Is there a complete gap above band 3 of a hexagonal lattice with plane group p31m?

An atom in the infinite continuum has H = −∇² + V with

V = 0.6 [cos x + cos y + cos(x − y)] − 0.5 [cos 2x + cos 2y + cos(2x − 2y)] + 0.4 [sin(3x − 2y) + sin(3x − y) − sin(2x − 3y) − sin(2x + y) − sin(x − 3y) − sin(x + 2y)].

The coordinates are the phases bᵢ·r of the cell's reciprocal basis, so ∇² = ∂x² + ∂x∂y + ∂y², with energies in units of ħ²b₁²/2m. Reciprocal vectors G = (h, j) have integer entries, and |G|² = h² + hj + j². Bound Δ = min E₄(k) − max E₃(k), over the whole Brillouin zone of the primitive cell.

Bounds are rounded outwards (lower ones down, upper ones up), and squared distances are rounded up. Percentages and bounds on Δ come from the printed numbers, unless marked “before rounding” or “by slope”.

Term by term V ≥ −(0.6×3 + 0.5×3 + 0.4×6) = −5.7, and subdividing the cell proves V ≥ v = −2.73. Treated as separate oscillators (uncertified), the wells give Δ ≈ 1.7.

well at (in units of π) | per primitive cell | V | curvatures κ | quanta √(2κ) | lowest level
(0, 1.11) | 3 | −2.73 | 2.97, 9.15 | 2.44, 4.28 | 0.63
(0, 0.47) | 3 | −0.52 | 3.20, 6.17 | 2.53, 3.51 | 2.50
(0, 0) | 1 | 0.30 | 2.10, 2.10 | 2.05, 2.05 | 2.35

Symmetry and time reversal leave 1/12 of the zone, a triangle with corners Γ = (0, 0), M = (1/2, 0) and K = (1/3, 1/3), where |k|² ≤ 1/3. Plane waves up to a cutoff give upper bounds. On the rest H(k) ≥ d(G) = (|G| − |k|max)² − 2.73. If every d exceeds 1.3, subtracting Σ V|G⟩⟨G|V/(d − 1.3) over them (Schur) gives a lower matrix, whose levels below 1.3 are lower bounds at every k. Where a coarse search puts the edges, the two matrices give:

G² up to | waves | least d | E₃ at Γ | E₄ at Γ
3 | 13 | (√4 − 0.577)² − 2.73 ≈ −0.7 | ≤ 0.193, no lower bound | ≤ 0.651, no lower bound
4 | 19 | (√7 − 0.577)² − 2.73 ≈ 1.5 | [−2.491, 0.153] | [−0.288, 0.627]
13 | 55 | (√16 − 0.577)² − 2.73 ≈ 9.0 | [0.0485, 0.0537] | [0.57528, 0.57584]
27 | 97 | (√28 − 0.577)² − 2.73 ≈ 19.5 | [0.05097, 0.05110] | [0.575501, 0.575525]

With 97 waves, the symmetry points and corners show that Δ ≤ 0.576 − 0.05 = 0.526:

k | levels for V = 0 | lower bands, roughly | E₃ | E₄
Γ | 0, 1 (×6) | −0.52, 0.05 | [0.050, 0.052] | [0.575, 0.576]
M | 1/4 (×2), 3/4 (×2) | −0.39, −0.24 | [0.033, 0.034] | [0.904, 0.905]
K | 1/3 (×3), 4/3 (×3) | −0.32, −0.32 | [0.016, 0.018] | [1.162, 1.163]

In between, use that H(k) − |k|² is affine in k. Cut the domain into six cells and freeze the three lowest states of each centre. Their top Ritz value is at least E₃ and convex in k, so the corners prove E₃ ≤ 0.080:

corners | top Ritz value there
Γ, (1/8, 0), (1/12, 1/12) | 0.080, 0.054, 0.054
(1/12, 1/12), (1/4, 0), (1/6, 1/6) | 0.059, 0.062, 0.050
(1/8, 0), (1/4, 0), (1/12, 1/12) | 0.053, 0.052, 0.061
(1/6, 1/6), (1/3, 1/12), K | 0.058, 0.055, 0.056
(1/4, 0), M, (1/6, 1/6) | 0.056, 0.066, 0.074
(1/3, 1/12), M, K | 0.046, 0.073, 0.073

For E₄, cut the domain afresh, and in each cell add to the lower matrix a large multiple of the projector on the centre's three lowest states. That has rank three, so the least eigenvalue μ is still at most E₄. For any point c, μ − |k − c|² is concave in k, so its least value at the corners bounds the whole cell. With rounded entries this gives E₄ ≥ 0.562:

corners | μ there | c | squared distance to c | least difference
Γ, (1/8, 0), (1/24, 1/24) | 0.562, 0.624, 0.594 | Γ | 0, 0.016, 0.006 | 0.562
(1/24, 1/24), (1/8, 0), (1/12, 1/12) | 0.592, 0.629, 0.648 | (1/24, 1/24) | 0, 0.006, 0.006 | 0.592
(1/12, 1/12), (1/4, 0), (1/6, 1/6) | 0.644, 0.746, 0.806 | (1/12, 1/12) | 0, 0.021, 0.021 | 0.644
(1/8, 0), (1/4, 0), (1/12, 1/12) | 0.631, 0.755, 0.642 | (1/8, 0) | 0, 0.016, 0.006 | 0.631
(1/6, 1/6), M, K | 0.802, 0.852, 1.124 | (0.23, 0.13) | 0.004, 0.055, 0.074 | 0.797
(1/4, 0), M, (1/6, 1/6) | 0.756, 0.895, 0.785 | (1/4, 0) | 0, 0.063, 0.021 | 0.756

Conversely, E₃ ≥ 0.05097 at Γ and E₄ ≤ 0.575525 there too, so Δ ≤ 0.524555. The slack is the distance to that, as a share of its size. Now bisect the worst cell repeatedly, each half keeping its parent's bound if that is better. Here the corner values and distances aren't rounded. For comparison, the last column uses only that √(E + 2.73) has slope at most 1 in k, with at least as many cells.

cells | max E₃ ≤ | min E₄ ≥ | Δ ≥ | slack | time | Δ ≥, by slope
1 + 1 | 0.230 | 0.453 | 0.223 | 57% | 20 ms | −1.634
6 + 6 | 0.080 | 0.562 | 0.482 | 8.1% | 0.2 s | −0.312
24 + 24 | 0.0536 | 0.5755 | 0.5219 | 0.51% | 0.6 s | 0.183
100 + 24 | 0.05110 | 0.57550 | 0.52440 | 0.030% | 1.2 s | 0.382

So 0.52440 ≤ Δ ≤ 0.524555, and the gap is complete. Before rounding, the cutoff's uncertainty in the two levels behind the upper bound makes up nearly all of this interval. Discarding the cells whose bounds rule them out puts the maximum within 0.16 of Γ and the minimum within 0.0046 of Γ, up to symmetry. The oscillator estimate is about 3.2 times the gap.

The same proof at other depths gives:

V scaled by | max E₃ | min E₄ | Δ
0.25 | [0.833, 0.834] | [0.784, 0.786] | [−0.050, −0.047]
0.5 | [0.614, 0.615] | [0.806, 0.807] | [0.191, 0.193]
0.75 | [0.350, 0.351] | [0.695, 0.696] | [0.344, 0.346]
1 | [0.05097, 0.05110] | [0.57550, 0.575525] | [0.52440, 0.524555]

The gap opens between 0.25 and 0.5 times this depth.